Frustration among twelve commuting Pauli strings on five qubits

Each site has a spin ½ with Pauli matrices X, Y, Z, and a string is a product of these. Using the relations among its commuting terms, find the lowest eigenvalue E₀ of
  (a) H = −Z₁X₂ + Z₄Z₅ − Y₁Y₂X₃ + X₁Z₂X₃ − Z₁Z₃Z₅ + X₂Z₃Z₄ + X₂Z₃Z₅ − X₃Y₄Y₅ + Y₁Z₂Y₃Z₄ + Y₁Y₂X₄X₅ − Y₁Y₂Y₄Y₅ − Z₁Y₃Y₄X₅
  (b) H = −Z₁X₂ − 2Z₄Z₅ + 2Y₁Y₂Z₃ − Z₁Y₃Z₅ − X₂Y₃Z₄ + 2X₂Y₃Z₅ + Z₃X₄X₅ + 2Z₃Y₄Y₅ + 2X₁Y₂X₃Z₅ + X₁Z₂X₄X₅ − X₁Z₂Y₄Y₅ − 2Z₁X₃Y₄X₅
  (c) H = 2Z₁Z₂ + 3X₄Y₅ + 3Y₁Y₂Z₃ − Z₁Y₃X₄ − 3Z₁Y₃Y₅ − 3Z₂Y₃X₄ − 3Z₂Y₃Y₅ − Z₃Y₄X₅ − Y₁X₂X₃X₄ − X₁X₂Z₄Z₅ + 3Y₁Y₂Y₄X₅ − 2Z₁X₃Y₄Z₅
  (d) H = −X₁Z₂ − X₄Z₅ − Y₁X₂Z₃ − Z₁Y₂Z₃ − X₁Y₃Z₅ + Z₂Y₃X₄ − Z₂Y₃Z₅ − Z₃Y₄Y₅ − Y₁Y₂X₃X₄ + Y₁Y₂X₃Z₅ − Y₁X₂Y₄Y₅ − Z₁Y₂Z₄X₅

(a) Give each string the sign that H favours: g₁ = Z₁X₂, g₂ = −Z₄Z₅, g₃ = Y₁Y₂X₃, g₄ = −X₁Z₂X₃, g₅ = Z₁Z₃Z₅, g₆ = −X₂Z₃Z₄, g₇ = −X₂Z₃Z₅, g₈ = X₃Y₄Y₅, g₉ = −Y₁Z₂Y₃Z₄, g₁₀ = −Y₁Y₂X₄X₅, g₁₁ = Y₁Y₂Y₄Y₅, g₁₂ = Z₁Y₃Y₄X₅. With the projectors uₖ = (1 − gₖ)/2,
  H = −12 + 2u₁ + 2u₂ + 2u₃ + 2u₄ + 2u₅ + 2u₆ + 2u₇ + 2u₈ + 2u₉ + 2u₁₀ + 2u₁₁ + 2u₁₂.

Where a product is −1, at least one factor is −1. Among the frustrated products are
  g₁g₅g₇ = (X₂Z₃Z₅)(−X₂Z₃Z₅) = −1, so u₁ + u₅ + u₇ ≥ 1
  g₂g₁₀g₁₁ = (−Y₁Y₂Y₄Y₅)(Y₁Y₂Y₄Y₅) = −1, so u₂ + u₁₀ + u₁₁ ≥ 1
  g₃g₆g₉ = (Y₁Z₂Y₃Z₄)(−Y₁Z₂Y₃Z₄) = −1, so u₃ + u₆ + u₉ ≥ 1
With weights 2, 2 and 2 they add up to 2u₁ + 2u₂ + 2u₃ + 2u₅ + 2u₆ + 2u₇ + 2u₉ + 2u₁₀ + 2u₁₁ ≥ 6. No coefficient exceeds H's, so E₀ ≥ −12 + 6 = −6.

The strings g₁, g₂, g₃, g₅ and g₈ are independent, so some state has g₁ = g₂ = g₅ = g₈ = 1, g₃ = −1. In it
  g₄ = −g₁g₃ = 1
  g₆ = g₁g₂g₅ = 1
  g₇ = −g₁g₅ = −1
  g₉ = −g₁g₂g₃g₅ = 1
  g₁₀ = −g₂g₃g₈ = 1
  g₁₁ = g₃g₈ = −1
  g₁₂ = g₅g₈ = 1
It pays for g₃, g₇ and g₁₁, and has energy −12 + 2 + 2 + 2 = −6. The bounds meet, so E₀ = −6.

(b) Let g₁ = Z₁X₂, g₂ = Z₄Z₅, g₃ = −Y₁Y₂Z₃, g₄ = Z₁Y₃Z₅, g₅ = X₂Y₃Z₄, g₆ = −X₂Y₃Z₅, g₇ = −Z₃X₄X₅, g₈ = −Z₃Y₄Y₅, g₉ = −X₁Y₂X₃Z₅, g₁₀ = −X₁Z₂X₄X₅, g₁₁ = X₁Z₂Y₄Y₅, g₁₂ = Z₁X₃Y₄X₅. Then
  H = −18 + 2u₁ + 4u₂ + 4u₃ + 2u₄ + 2u₅ + 4u₆ + 2u₇ + 4u₈ + 4u₉ + 2u₁₀ + 2u₁₁ + 4u₁₂.

Among the frustrated products are
  g₂g₅g₆ = (X₂Y₃Z₅)(−X₂Y₃Z₅) = −1, so u₂ + u₅ + u₆ ≥ 1
  g₂g₇g₈ = (Z₃Y₄Y₅)(−Z₃Y₄Y₅) = −1, so u₂ + u₇ + u₈ ≥ 1
  g₄g₈g₁₂ = (−Z₁X₃Y₄X₅)(Z₁X₃Y₄X₅) = −1, so u₄ + u₈ + u₁₂ ≥ 1
  g₁g₉g₁₁g₁₂ = (Y₁Z₂X₃Z₅)(X₁Z₂Y₄Y₅)(Z₁X₃Y₄X₅) = (−Z₁X₃Y₄X₅)(Z₁X₃Y₄X₅) = −1, so u₁ + u₉ + u₁₁ + u₁₂ ≥ 1
With weights 2, 2, 2 and 2 they add up to 2u₁ + 4u₂ + 2u₄ + 2u₅ + 2u₆ + 2u₇ + 4u₈ + 2u₉ + 2u₁₁ + 4u₁₂ ≥ 8, so E₀ ≥ −18 + 8 = −10.

The strings g₁, g₂, g₃, g₄ and g₇ are independent, so some state has g₁ = −1, g₂ = g₃ = g₄ = g₇ = 1. In it
  g₅ = g₁g₂g₄ = −1
  g₆ = −g₁g₄ = 1
  g₈ = −g₂g₇ = −1
  g₉ = g₃g₄ = 1
  g₁₀ = −g₁g₃g₇ = 1
  g₁₁ = −g₁g₂g₃g₇ = 1
  g₁₂ = g₂g₄g₇ = 1
It pays for g₁, g₅ and g₈, and has energy −18 + 2 + 2 + 4 = −10. The bounds meet, so E₀ = −10.

(c) Let g₁ = −Z₁Z₂, g₂ = −X₄Y₅, g₃ = −Y₁Y₂Z₃, g₄ = Z₁Y₃X₄, g₅ = Z₁Y₃Y₅, g₆ = Z₂Y₃X₄, g₇ = Z₂Y₃Y₅, g₈ = Z₃Y₄X₅, g₉ = Y₁X₂X₃X₄, g₁₀ = X₁X₂Z₄Z₅, g₁₁ = −Y₁Y₂Y₄X₅, g₁₂ = Z₁X₃Y₄Z₅. Then
  H = −26 + 4u₁ + 6u₂ + 6u₃ + 2u₄ + 6u₅ + 6u₆ + 6u₇ + 2u₈ + 2u₉ + 2u₁₀ + 6u₁₁ + 4u₁₂.

Among the frustrated products are
  g₁g₅g₇ = (−Z₂Y₃Y₅)(Z₂Y₃Y₅) = −1, so u₁ + u₅ + u₇ ≥ 1
  g₂g₄g₅ = (−Z₁Y₃Y₅)(Z₁Y₃Y₅) = −1, so u₂ + u₄ + u₅ ≥ 1
  g₂g₆g₇ = (−Z₂Y₃Y₅)(Z₂Y₃Y₅) = −1, so u₂ + u₆ + u₇ ≥ 1
  g₉g₁₀g₁₂ = (−Z₁X₃Y₄Z₅)(Z₁X₃Y₄Z₅) = −1, so u₉ + u₁₀ + u₁₂ ≥ 1
With weights 4, 2, 2 and 2 they add up to 4u₁ + 4u₂ + 2u₄ + 6u₅ + 2u₆ + 6u₇ + 2u₉ + 2u₁₀ + 2u₁₂ ≥ 10, so E₀ ≥ −26 + 10 = −16.

The strings g₁, g₂, g₃, g₄ and g₈ are independent, so some state has g₁ = g₂ = g₃ = g₈ = 1, g₄ = −1. In it
  g₅ = −g₂g₄ = 1
  g₆ = −g₁g₄ = 1
  g₇ = g₁g₂g₄ = −1
  g₉ = g₁g₃g₄ = −1
  g₁₀ = g₁g₂g₃g₈ = 1
  g₁₁ = g₃g₈ = 1
  g₁₂ = −g₂g₄g₈ = 1
It pays for g₄, g₇ and g₉, and has energy −26 + 2 + 6 + 2 = −16. The bounds meet, so E₀ = −16.

(d) Let g₁ = X₁Z₂, g₂ = X₄Z₅, g₃ = Y₁X₂Z₃, g₄ = Z₁Y₂Z₃, g₅ = X₁Y₃Z₅, g₆ = −Z₂Y₃X₄, g₇ = Z₂Y₃Z₅, g₈ = Z₃Y₄Y₅, g₉ = Y₁Y₂X₃X₄, g₁₀ = −Y₁Y₂X₃Z₅, g₁₁ = Y₁X₂Y₄Y₅, g₁₂ = Z₁Y₂Z₄X₅. Then
  H = −12 + 2u₁ + 2u₂ + 2u₃ + 2u₄ + 2u₅ + 2u₆ + 2u₇ + 2u₈ + 2u₉ + 2u₁₀ + 2u₁₁ + 2u₁₂.

Among the frustrated products are
  g₁g₃g₄ = (−Z₁Y₂Z₃)(Z₁Y₂Z₃) = −1, so u₁ + u₃ + u₄ ≥ 1
  g₂g₆g₇ = (−Z₂Y₃Z₅)(Z₂Y₃Z₅) = −1, so u₂ + u₆ + u₇ ≥ 1
With weights 2 and 2 they add up to 2u₁ + 2u₂ + 2u₃ + 2u₄ + 2u₆ + 2u₇ ≥ 4, so E₀ ≥ −12 + 4 = −8.

The strings g₁, g₂, g₃, g₅ and g₈ are independent, so some state has g₁ = g₃ = g₅ = g₈ = 1, g₂ = −1. In it
  g₄ = −g₁g₃ = −1
  g₆ = −g₁g₂g₅ = 1
  g₇ = g₁g₅ = 1
  g₉ = −g₁g₂g₃g₅ = 1
  g₁₀ = g₁g₃g₅ = 1
  g₁₁ = g₃g₈ = 1
  g₁₂ = −g₁g₂g₃g₈ = 1
It pays for g₂ and g₄, and has energy −12 + 2 + 2 = −8. The bounds meet, so E₀ = −8.